Sums of squares for a spin-½ chain with XIX and YZY terms

Each site n ∈ ℤ has a spin ½, with Pauli matrices Xₙ, Yₙ, Zₙ, and

H = Σₙ [−XₙXₙ₊₂ + 0.25 YₙZₙ₊₁Yₙ₊₂].

Bound the ground-state energy per site, e, by writing H as a constant plus squares.

Bounds are rounded outwards (lower ones down, upper ones up), but values after ≈ are rounded to the nearest. Gaps come from the printed numbers, unless stated otherwise.

Term by term, e ≥ −1.25. Anticommuting terms do better: (−X₁X₃ + 0.25Y₂Z₃Y₄)² = 1.0625, so e ≥ −√1.0625 ≥ −1.031.

A square A†A has a nonnegative mean, and a Pauli string's lies in [−1, 1]. Write ≃ for equality once summed over translates.
A = X₁Z₂ − Z₂X₃ − iY₁Z₃ + iZ₁Y₃ has A†A = 4 − 4X₁X₃ + 4Y₁Z₂Y₃ + 4Z₁Z₂Z₃.
B = 9 − 6X₁X₃ − 3X₂X₄ + Y₂Z₃Y₄ + Y₃Z₄Y₅ has B†B = 128 − 108X₁X₃ − 54X₂X₄ + 18Y₂Z₃Y₄ + 6Z₂Z₃Z₄ + 18Y₃Z₄Y₅ + 36X₁X₂X₃X₄ + 2Y₂X₃X₄Y₅ ≃ 128 − 162X₁X₃ + 36Y₁Z₂Y₃ + 6Z₁Z₂Z₃ + 36X₁X₂X₃X₄ + 2Y₁X₂X₃Y₄.
C = 4X₁X₃ − 4X₂X₄ + Y₁Z₂Y₃ − Y₂Z₃Y₄ has C†C = 34 − 8Z₁Z₂Z₃ − 8Z₂Z₃Z₄ − 32X₁X₂X₃X₄ − 2Y₁X₂X₃Y₄ ≃ 34 − 16Z₁Z₂Z₃ − 32X₁X₂X₃X₄ − 2Y₁X₂X₃Y₄.
The summand of H is then ≃ (5/368) A†A + (1/184) B†B + (1/184) C†C − 43/46 − (3/46) X₁X₃ − (1/46) X₁X₂X₃X₄, so e ≥ −43/46 − 3/46 − 1/46 = −47/46 ≈ −1.0217.

Matrix-product states of bond dimension χ give e ≤ −1.0039 (χ = 2), −1.00783 (χ = 4) and −1.00784 (χ = 8 to 32). From its unrounded means, the best has ⟨A†A⟩ = 0.028, ⟨B†B⟩ = 1.1 and ⟨C†C⟩ = 1.25. With their weights these contribute 0.0004 + 0.0060 + 0.0068 = 0.0132 to its excess of about 0.0139 over −47/46, and the leftover strings the rest. The best product state found has −1.00000, which puts the correlation energy at about 0.00784. Gaps to −1.00784 below are fractions of that.

A semidefinite program finds the best squares built from all strings, of limited length, in a window of sites, with leftover terms of H bounded by their size:

most factors | most sites spanned | window | strings | e ≥ | gap | time
1 | 1 | 4 | 13 | −1.25 | 31× | 0.01 s
1 | 1 | 12 | 37 | −1.25 | 31× | 0.01 s
2 | 2 | 4 | 40 | −1.031 | 295% | 0.03 s
2 | 2 | 10 | 112 | −1.0215 | 174% | 0.05 s
2 | 3 | 6 | 100 | −1.0176 | 124% | 0.06 s
3 | 3 | 4 | 112 | −1.031 | 295% | 0.04 s
3 | 3 | 6 | 208 | −1.0176 | 124% | 0.07 s
2 | 3 | 10 | 184 | −1.0161 | 105% | 0.08 s
3 | 3 | 8 | 304 | −1.0116 | 48% | 0.1 s
3 | 3 | 12 | 496 | −1.0111 | 42% | 0.4 s
3 | 4 | 6 | 397 | −1.0176 | 124% | 0.2 s
4 | 4 | 6 | 640 | −1.0176 | 124% | 0.3 s
4 | 4 | 8 | 1024 | −1.00836 | 6.6% | 3 s

So −1.00836 ≤ e ≤ −1.00784. The lower bound comes from the row (4, 4, 8), by a separate certificate that is not printed. The row (3, 3, 12) falls from −1.0111 to −1.0113 when the squares may not use Xₙ anywhere, −1.0113 without Yₙ, −1.0113 without XₙXₙ₊₁Xₙ₊₂, −1.0112 without XₙYₙ₊₁Xₙ₊₂, −1.0112 without ZₙXₙ₊₁ and −1.0112 without XₙZₙ₊₁. Dropping Zₙ or XₙYₙ₊₂ alone widens its unrounded gap by under 2%. Other strings, which it uses no more than these, were not tested.

uncertified mean | best row's optimum | trial state
XₙXₙ₊₂ | 0.991 | 0.992
YₙZₙ₊₁Yₙ₊₂ | −0.069 | −0.063
ZₙZₙ₊₁Zₙ₊₂ | 0.068 | 0.062
XₙXₙ₊₁Xₙ₊₂Xₙ₊₃ | 0.991 | 0.992
YₙXₙ₊₁Xₙ₊₂Yₙ₊₃ | 0.009 | 0.006